Proving Temple's hypothesis for ¹Σ⁺, ³Σ⁺ and ³Π in HeH₃³⁺ (line, R = 1.5 bohr)

Two electrons move in the continuum around fixed nuclei: H(1), He, H(2) and H(3) lie on a line in that order, with spacing R, where R = 1.5. In atomic units Ĥ = h₁ + h₂ + 1/r₁₂, with h = −∇²/2 − 1/r_H(1) − 2/r_He − 1/r_H(2) − 1/r_H(3). Energies omit the nuclear repulsion, 1/1.5 + 2·2/1.5 + 1/3 + 2/3 + 1/4.5 ≈ 4.556. The point group is C∞v, of whose rotations about the z axis only multiples of 45° are used to sort the states. In each of the sectors ¹Σ⁺ (totally symmetric), ³Σ⁺ and ³Π (transforming like x), the levels are E₀ ≤ E₁ ≤ …, with each multiplet counted once. How much repulsion must a bound on E₁ keep for Temple's inequality to bound E₀?

Bounds are rounded outwards (lower ones and ρ down, upper ones up). Gaps and widths come from the printed numbers, and the gaps are rounded up.

For a normalized ψ of K symmetrized correlated Gaussians, λ = ⟨Ĥ⟩ is an upper bound and r = (Ĥ − λ)ψ is the residual. If λ < ρ ≤ E₁, then (Ĥ − E₀)(Ĥ − ρ) ≥ 0, which gives Temple's E₀ ≥ λ − ‖r‖²/(ρ − λ). Even with half its kinetic energy, h is certified to stay above −6.3. So with T the electrons' kinetic energy and any s > 0, Ĥ + c ≥ (T + s)/2 for c = 12.6 + s/2. Dividing the product by Ĥ + c discounts the residual's short wavelengths, and gives the weighted bound E₀ ≥ λ − μ(ρ + c)/(ρ − λ) for a certified μ ≥ 2⟨r|(T + s)⁻¹|r⟩. Both norms are rounded up far enough to cover the rounding of λ.

The states of h below −0.621 are counted by the eigenvalues above 1 of its Birman–Schwinger kernel. Expanding that in 2024 Sturmians, with a bound on the rest, shows that eigenvalue number 28 is at most 0.977, so there are only 27: 9×σ + 5×π + 3×δ + φ. Gaussian orbitals |i⟩ approximate those, and 2×π + 4×σ more, marked °, allow for correlation. Bounds on their residuals prove h ≥ Σ eᵢ|i⟩⟨i| − 0.621(1 − P), where P projects on all 35. These are the main ones used below, with their radius about the centre of charge, their mean inverse distance from each kind of centre (which shows where they sit) and their e:

orbital | √⟨r²⟩ | ⟨1/r_H(1)⟩ | ⟨1/r_He⟩ | ⟨1/r_H(2)⟩ | ⟨1/r_H(3)⟩ | e
1σ | 1.03 | 0.66 | 1.98 | 0.72 | 0.35 | −3.685
2σ | 1.69 | 0.49 | 0.67 | 1.17 | 0.70 | −2.469
3σ | 2.32 | 1.02 | 0.71 | 0.47 | 0.48 | −1.961
1π | 1.92 | 0.46 | 0.68 | 0.55 | 0.35 | −1.743
4σ | 2.6 | 0.37 | 0.62 | 0.62 | 0.84 | −1.531
5σ | 2.7 | 0.45 | 0.45 | 0.58 | 0.36 | −1.308
2π | 2.7 | 0.40 | 0.44 | 0.47 | 0.42 | −1.249
3π | 3.8 | 0.32 | 0.38 | 0.34 | 0.27 | −0.964
6σ | 3.9 | 0.46 | 0.36 | 0.29 | 0.28 | −0.963
7σ | 4.0 | 0.33 | 0.35 | 0.33 | 0.37 | −0.921
4π | 3.8 | 0.32 | 0.31 | 0.32 | 0.33 | −0.822
5π | 5.0 | 0.25 | 0.27 | 0.28 | 0.25 | −0.719
10σ° | 3.0 | 0.66 | 1.10 | 0.62 | 0.33 | −0.483
7π° | 3.2 | 0.46 | 0.70 | 0.58 | 0.35 | −0.261

Without repulsion a configuration has its bare energy, the sum of its e. A state with an electron outside P is only known to lie above −3.685 − 0.621 = −4.306, a ceiling on every bound from these orbitals. Bazley's projection restores part of the repulsion: by Cauchy–Schwarz, 1/r₁₂ is at least the operator that is (Q r₁₂ Q)⁻¹ on a set Q of configurations and 0 elsewhere, so that replacement lowers every level. A bound is set either by an eigenvalue of the matrix inside Q or by something left outside. Q starts from the lowest two configurations. Each later step adds the lowest one outside if that holds the bound down, and otherwise the one that gains most at that step. The first few give a certificate: with their bare energies D on a diagonal and a rounded matrix M ≥ Q r₁₂ Q, completing squares in D + M⁻¹ − x leaves as many negative ones as there are eigenvalues below x. That is done with the exact M⁻¹ and shown rounded, without terms under 0.0005, and rounding M and x can leave it a little below the table's row for the same configurations. The conclusions use each table's last row, and not these short certificates. Each table also shows how far below λ the two bounds on E₀ fall with that ρ, rounded up.

¹Σ⁺ has 13·14/2 (σ⊗σ) + 7·8/2 (π⊗π) + 3·4/2 (δ⊗δ) + 1·2/2 (φ⊗φ) = 126 configurations. With K = 256 (47 s), λ = −6.2798674, ‖r‖² = 0.0838, s = 2, c = 13.6 and μ = 5.26×10⁻⁶.

added to Q | its bare energy | ρ set by | ρ | ρ − λ | Temple gap | weighted gap
nothing |  | 1σ 2σ | −6.154 | 0.1258674 | 0.666 | 0.0003112
(1σ)² | −3.685 − 3.685 = −7.370 | 1σ 2σ | −6.154 | 0.1258674 | 0.666 | 0.0003112
1σ 2σ | −3.685 − 2.469 = −6.154 | 1σ 3σ | −5.646 | 0.6338674 | 0.133 | 0.0000661
1σ 3σ | −3.685 − 1.961 = −5.646 | Q's matrix | −5.599 | 0.6808674 | 0.124 | 0.0000619
1σ 4σ | −3.685 − 1.531 = −5.216 | Q's matrix | −5.579 | 0.7008674 | 0.120 | 0.0000602
(2σ)² | −2.469 − 2.469 = −4.938 | Q's matrix | −5.575 | 0.7048674 | 0.119 | 0.0000599
1σ 5σ | −3.685 − 1.308 = −4.993 | Q's matrix | −5.572 | 0.7078674 | 0.119 | 0.0000597
all 126 |  | Q's matrix | −5.542 | 0.7378674 | 0.114 | 0.0000575

Dropping the repulsion already gives ρ > λ. For the first three, with x = −5.599:

rows of M | rows of M⁻¹, to four decimals | diagonal of D + M⁻¹ − x
1.103  −0.170  0.289 | 0.9486  0.0660  −0.1213 | −0.8224
−0.170  1.851  −0.323 | 0.0660  0.5598  0.0776 | 0.0048
0.289  −0.323  2.085 | −0.1213  0.0776  0.5084 | 0.4614

The quadratic form is about −0.822(v₁ − 0.080v₂ + 0.147v₃)² + 0.479(v₃ + 0.142v₂)² + 0.0005v₂². Outside Q nothing is below 1σ 4σ at −5.216, so E₁ ≥ −5.599.

³Σ⁺ has 13·12/2 (σ⊗σ) + 7·6/2 (π⊗π) + 3·2/2 (δ⊗δ) = 102 configurations. With K = 256 (44 s), λ = −5.636296, ‖r‖² = 0.0925, s = 2, c = 13.6 and μ = 1.26×10⁻⁵.

added to Q | its bare energy | ρ set by | ρ | ρ − λ | Temple gap | weighted gap
nothing |  | 1σ 3σ | −5.646 | −0.009704 | no bound | no bound
1σ 2σ | −3.685 − 2.469 = −6.154 | 1σ 3σ | −5.646 | −0.009704 | no bound | no bound
1σ 3σ | −3.685 − 1.961 = −5.646 | 1σ 4σ | −5.216 | 0.420296 | 0.221 | 0.000252
1σ 4σ | −3.685 − 1.531 = −5.216 | Q's matrix | −5.184 | 0.452296 | 0.205 | 0.000235
1σ 6σ | −3.685 − 0.963 = −4.648 | Q's matrix | −5.178 | 0.458296 | 0.202 | 0.000232
1σ 10σ° | −3.685 − 0.483 = −4.168 | Q's matrix | −5.171 | 0.465296 | 0.199 | 0.000229
1σ 7σ | −3.685 − 0.921 = −4.606 | Q's matrix | −5.167 | 0.469296 | 0.198 | 0.000227
all 102 |  | Q's matrix | −5.147 | 0.489296 | 0.190 | 0.000218

In this order it takes two configurations to lift ρ above λ. For the first three, with x = −5.188:

rows of M | rows of M⁻¹, to four decimals | diagonal of D + M⁻¹ − x
2.14  −0.22  −0.43 | 0.4856  0.0388  0.0713 | −0.4804
−0.22  2.22  0.29 | 0.0388  0.4598  −0.0421 | 0.0018
−0.43  0.29  2.77 | 0.0713  −0.0421  0.3765 | 0.3485

The quadratic form is about −0.480(v₁ − 0.081v₂ − 0.148v₃)² + 0.359(v₃ − 0.101v₂)² + 0.0013v₂². Outside Q nothing is below 1σ 5σ at −4.993, so E₁ ≥ −5.188, against the table's −5.184.

³Π has 13·7 (σ⊗π) + 7·3 (π⊗δ) + 3·1 (δ⊗φ) = 115 configurations. With K = 256 (75 s), λ = −4.890370, ‖r‖² = 0.0715, s = 5, c = 15.1 and μ = 1.96×10⁻⁵. This ψ also reaches ³Φ, which Bazley's bound puts above −4.306.

added to Q | its bare energy | ρ set by | ρ | ρ − λ | Temple gap | weighted gap
nothing |  | 1σ 2π | −4.934 | −0.043630 | no bound | no bound
1σ 1π | −3.685 − 1.743 = −5.428 | 1σ 2π | −4.934 | −0.043630 | no bound | no bound
1σ 2π | −3.685 − 1.249 = −4.934 | 1σ 3π | −4.649 | 0.241370 | 0.297 | 0.000849
1σ 3π | −3.685 − 0.964 = −4.649 | Q's matrix | −4.568 | 0.322370 | 0.222 | 0.000641
1σ 5π | −3.685 − 0.719 = −4.404 | Q's matrix | −4.562 | 0.328370 | 0.218 | 0.000630
1σ 7π° | −3.685 − 0.261 = −3.946 | Q's matrix | −4.556 | 0.334370 | 0.214 | 0.000619
2σ 4π | −2.469 − 0.822 = −3.291 | Q's matrix | −4.555 | 0.335370 | 0.214 | 0.000617
all 115 |  | Q's matrix | −4.548 | 0.342370 | 0.209 | 0.000605

In this order it takes two configurations to lift ρ above λ. For the first three, with x = −4.57:

rows of M | rows of M⁻¹, to four decimals | diagonal of D + M⁻¹ − x
2.05  −0.20  −0.50 | 0.5075  0.0311  0.0682 | −0.3505
−0.20  2.78  0.22 | 0.0311  0.3634  −0.0178 | −0.0006
−0.50  0.22  3.62 | 0.0682  −0.0178  0.2867 | 0.2077

The quadratic form is about −0.351(v₁ − 0.089v₂ − 0.195v₃)² + 0.221(v₃ − 0.053v₂)² + 0.0015v₂². Outside Q nothing is below 1σ 4π at −4.507, so E₁ ≥ −4.57, against the table's −4.568.

Below, E₀ is enclosed by λ and the smallest gap. Separate Ritz calculations bound E₁ from above. The width of E₀'s enclosure is given relative to the ionization energy (the ion's ground energy, from a separate trial function, less this level's upper bound: −3.683 + 6.279 = 2.596 for ¹Σ⁺, −3.683 + 5.636 = 1.953 for ³Σ⁺, −3.683 + 4.890 = 1.207 for ³Π).

sector | leading configurations of E₀ → E₁ (uncertified) | E₀ | width | E₁ | E₁ − E₀
¹Σ⁺ | (1σ)² (92%) → 1σ 2σ (88%) | [−6.2799249, −6.2798674] | 0.0022% | [−5.542, −5.507] | [0.737, 0.773]
³Σ⁺ | 1σ 2σ (96%) → 1σ 3σ (95%) | [−5.636514, −5.636296] | 0.011% | [−5.147, −5.132] | [0.489, 0.505]
³Π | 1σ 1π (94%) → 1σ 2π (92%) | [−4.890975, −4.890370] | 0.050% | [−4.548, −4.535] | [0.342, 0.356]

The lowest triplet is ³Σ⁺, as the same methods give ³Π ≥ −4.890975, ³Δ ≥ −4.389 and at least −4.306 in every other sector.